Hydrogen in a spherical cavity with a screening cloud: hypervirial bounds

In atomic units, H = −½∇² − 1/r + 1.5 − ½r² acts in the 3D continuum region r < 1, with ψ = 0 at r = 1. The terms after the first two are the potential of a uniform cloud of charge −1 that fills the ball. Use moments of the density to locate E, the second level with ℓ = 1, and its force on the wall at r = R = 1, meaning −∂E/∂R at fixed potential. Levels are counted within that sector.

Bounds, including intermediate ones, are rounded outwards (lower ones down, upper ones up). Gaps come from the printed numbers.

With r = x and e = 2E, u = r × (radial function) obeys −u″ + Qu = eu, where Q = 2/x² − 2/x + 3 − x². Let ∫u² dx = 1 and w = u′(1)². For g(0) = 0, the commutator with g∂ + ∂g gives ⟨Dg⟩ = g(1)w, where Dg = ½g‴ + 2(e − Q)g′ − Q′g. So
  g = x: w = 2e + 2⟨1/x⟩ − 6 + 4⟨x²⟩
  g = x²: w = 4e⟨x⟩ − 4⟨1/x⟩ + 6 − 12⟨x⟩ + 6⟨x³⟩
  g = x³: w = 6e⟨x²⟩ − 5 + 10⟨x⟩ − 18⟨x²⟩ + 8⟨x⁴⟩
  g = x⁴: w = 8e⟨x³⟩ + 14⟨x²⟩ − 24⟨x³⟩ + 10⟨x⁵⟩
  g = x⁵: w = 10e⟨x⁴⟩ + 14⟨x²⟩ + 18⟨x³⟩ − 30⟨x⁴⟩ + 12⟨x⁶⟩
  g = x⁶: w = 12e⟨x⁵⟩ + 40⟨x³⟩ + 22⟨x⁴⟩ − 36⟨x⁵⟩ + 14⟨x⁷⟩
  g = x⁷: w = 14e⟨x⁶⟩ + 81⟨x⁴⟩ + 26⟨x⁵⟩ − 42⟨x⁶⟩ + 16⟨x⁸⟩
  g = x⁸: w = 16e⟨x⁷⟩ + 140⟨x⁵⟩ + 30⟨x⁶⟩ − 48⟨x⁷⟩ + 18⟨x⁹⟩
If Dg > 0 inside and g(1) ≤ 0, the two sides have opposite signs, so no level has that e. Dg is linear in e, so checking two energies excludes all between. The windows below are placed knowing the levels, from local-energy bounds.

g = −9x⁴ + 41x⁵ − 68x⁶ + 49x⁷ − 13x⁸ has g(1) = 0 and
  x·Dg = e(−72x⁴ + 410x⁵ − 816x⁶ + 686x⁷ − 208x⁸) + 448x³ − 1766x⁴ + 1243x⁵ + 1812x⁶ − 1956x⁷ − 328x⁸ + 784x⁹ − 234x¹⁰.
At e = 29 that is 448x³ − 3854x⁴ + 13133x⁵ − 21852x⁶ + 17938x⁷ − 6360x⁸ + 784x⁹ − 234x¹⁰, which stays above 0.72x³ on 0 < x < 1, coming closest near x = 0.74.
At e = 36 that is 448x³ − 4358x⁴ + 16003x⁵ − 27564x⁶ + 22740x⁷ − 7816x⁸ + 784x⁹ − 234x¹⁰, which stays above 0.35x³ on 0 < x < 1, coming closest near x = 0.80.
This excludes 29 ≤ e ≤ 36.

g = x − 13x² + 132x³ − 694x⁴ + 1762x⁵ − 2259x⁶ + 1418x⁷ − 347x⁸ has g(1) = 0 and
  x·Dg = e(2x − 52x² + 792x³ − 5552x⁴ + 17620x⁵ − 27108x⁶ + 19852x⁷ − 5552x⁸) + 54 − 744x + 1476x² + 12580x³ − 42066x⁴ + 13356x⁵ + 62672x⁶ − 48822x⁷ − 14970x⁸ + 22688x⁹ − 6246x¹⁰.
At e = 40 that is 54 − 664x − 604x² + 44260x³ − 264146x⁴ + 718156x⁵ − 1021648x⁶ + 745258x⁷ − 237050x⁸ + 22688x⁹ − 6246x¹⁰, which stays above 0.52 on 0 < x < 1, coming closest near x = 0.16.
At e = 43 that is 54 − 658x − 760x² + 46636x³ − 280802x⁴ + 771016x⁵ − 1102972x⁶ + 804814x⁷ − 253706x⁸ + 22688x⁹ − 6246x¹⁰, which stays above 0.18 on 0 < x < 1, coming closest near x = 0.38.
This excludes 40 ≤ e ≤ 43.

Local-energy bounds show that the second level is the only one between e = 43 and 87, with the next Δ ≈ 58.6 higher. For each degree of g, linear programs extend chains of excluded windows inwards from those two values until the steps become small, each aimed part of the way to the known level and checked exactly. On what is left, any g with g(1) = 1 puts w between the extremes of Dg.
degree | new windows | e ≥ | e ≤ | gap/Δ | w ≥ | w ≤ | seconds
4 | 0 | 43 | 87 | 0.75 | – | – | 0.04
6 | 0 | 43 | 87 | 0.75 | – | – | 0.05
8 | 1 | 44 | 87 | 0.73 | – | – | 0.09
10 | 5 | 54 | 87 | 0.56 | – | – | 0.2
12 | 17 | 56.9 | 58.7 | 0.031 | 113.9 | 117.4 | 0.6
14 | 11 | 57.53 | 57.70 | 0.0029 | 115.22 | 115.55 | 0.7
16 | 11 | 57.596 | 57.607 | 1.9e-4 | 115.341 | 115.363 | 0.8
The best of these give 28.7980 ≤ E ≤ 28.8035, and the force w/(2R³) = w/2 lies between 57.670 and 57.682.

The eigenfunction has e ≈ 57.6, ⟨1/x⟩ ≈ 2.382, ⟨x⟩ ≈ 0.5374 and ⟨x²⟩ ≈ 0.3463 (uncertified), so the first relation reads w ≈ 115.2 + 4.8 − 6.0 + 1.4 ≈ 115.